Barta's bound for the XXZ model on a 16-site fragment of the kagome lattice

For 16 spins 1/2, H = Σ (−SᵢˣSⱼˣ − SᵢʸSⱼʸ + 0.5 SᵢᶻSⱼᶻ) over 24 bonds: the path 3–4–…–7, the path 10–11–…–14, 1–3, 1–4, 2–5, 2–6, 4–8, 5–8, 6–9, 7–9, 8–11, 8–12, 9–13, 9–14, 10–15, 11–15, 12–16, 13–16. Bound the lowest energy E with total Sᶻ = 0, and the step from E to the lowest energy with Sᶻ = 1.

Bounds are rounded outwards (lower ones down, upper ones up) unless marked “about”, and the stars' minima are rounded down. Errors and the step's range come from the printed bounds.

Every exchange element is −1/2, though the graph has odd loops, so E ≥ min Hψ/ψ for any ψ > 0 on the 12,870 configurations with 8 spins down. If a counts antiparallel bonds, ψ = 1 has Hψ/ψ = 3 − 0.75a. As a is at most 16 and averages 24×2×8×8/(16×15) = 64/5, −9 ≤ E ≤ −6.600.

Take ψ = tᵃ with t = 1.21. Exchanging an antiparallel bond's spins adds −½t^(the change in a) to the diagonal energy. The worst configuration at each a:
a | configurations | down spins of the worst | Hψ/ψ
16 | 2286 | {1,4,5,6,9,10,12,13} | −1 − ½(14 + 2t⁻²) ≥ −8.684
14 | 4100 | {1,2,3,6,9,11,12,13} | −0.5 − ½(5t² + 9) ≥ −8.661
12 | 3816 | {1,3,6,7,8,9,11,12} | −½(9t² + 3) ≥ −8.089
10 | 1936 | {4…11} | 0.5 − ½(2t⁴ + 6t² + 2) ≥ −7.036
8 | 616 | {1,3,6,7,9,10,11,15} | 1 − ½(4t⁴ + 4t²) ≥ −6.216
6 | 108 | {2,5,6,8,10,11,12,15} | 1.5 − ½(4t⁴ + 2t²) ≥ −4.252
4 | 8 | {1…8} | 2 − ½(3t⁴ + t²) ≥ −1.948
So E ≥ −8.684. Raising t worsens the row a = 14, and lowering it a = 16. Numerically, those values of a hold 31% and 63% of the true state's weight.

For comparison, a star of d bonds with Sᶻ = m has its lowest level at −Δ/4 − ½√((d+1)²/4 + (Δ² − 1)m²) if |m| ≤ (d − 1)/2, where Δ = 0.5 is the zz coupling. Its polarized states, at Δd/4, lie higher. H is half the sum of the stars of 2 and 4 bonds around every site, with the minima −0.125 − ½√(1.5² − 0.75×0.5²) and −0.125 − ½√(2.5² − 0.75×0.5²), so E ≥ ½(−8×0.844 − 8×1.357) = −8.804.

The eigenvector certifies −7.81282 ≤ E ≤ −7.81281. Barta's and Rayleigh's bounds, each optimized, with parameters counted after symmetry and errors relative to that upper end:
  tᵃ (1 parameter): −8.680 (11%) and −7.618 (2.5%)
  a factor per bond (11 parameters, 0.1 s): −8.222 (5.2%) and −7.747 (0.84%)
  + pairs at distance 2 (27 parameters, 0.4 s): −8.002 (2.4%) and −7.8043 (0.11%)
  + all pairs (42 parameters, 0.6 s): −7.908 (1.2%) and −7.8110 (0.023%)
Rayleigh's best t is about 1.362, and at its unrounded value Barta's bound is about −9.8.

With 7 spins down, such functions give [−7.804, −7.6801]. So by them alone the step lies between −7.804 + 7.811 = 0.007 and −7.6801 + 7.908 = 0.2279. That sector's eigenvector certifies [−7.68245, −7.68244], and the two eigenvectors narrow the difference to [0.13036, 0.13038].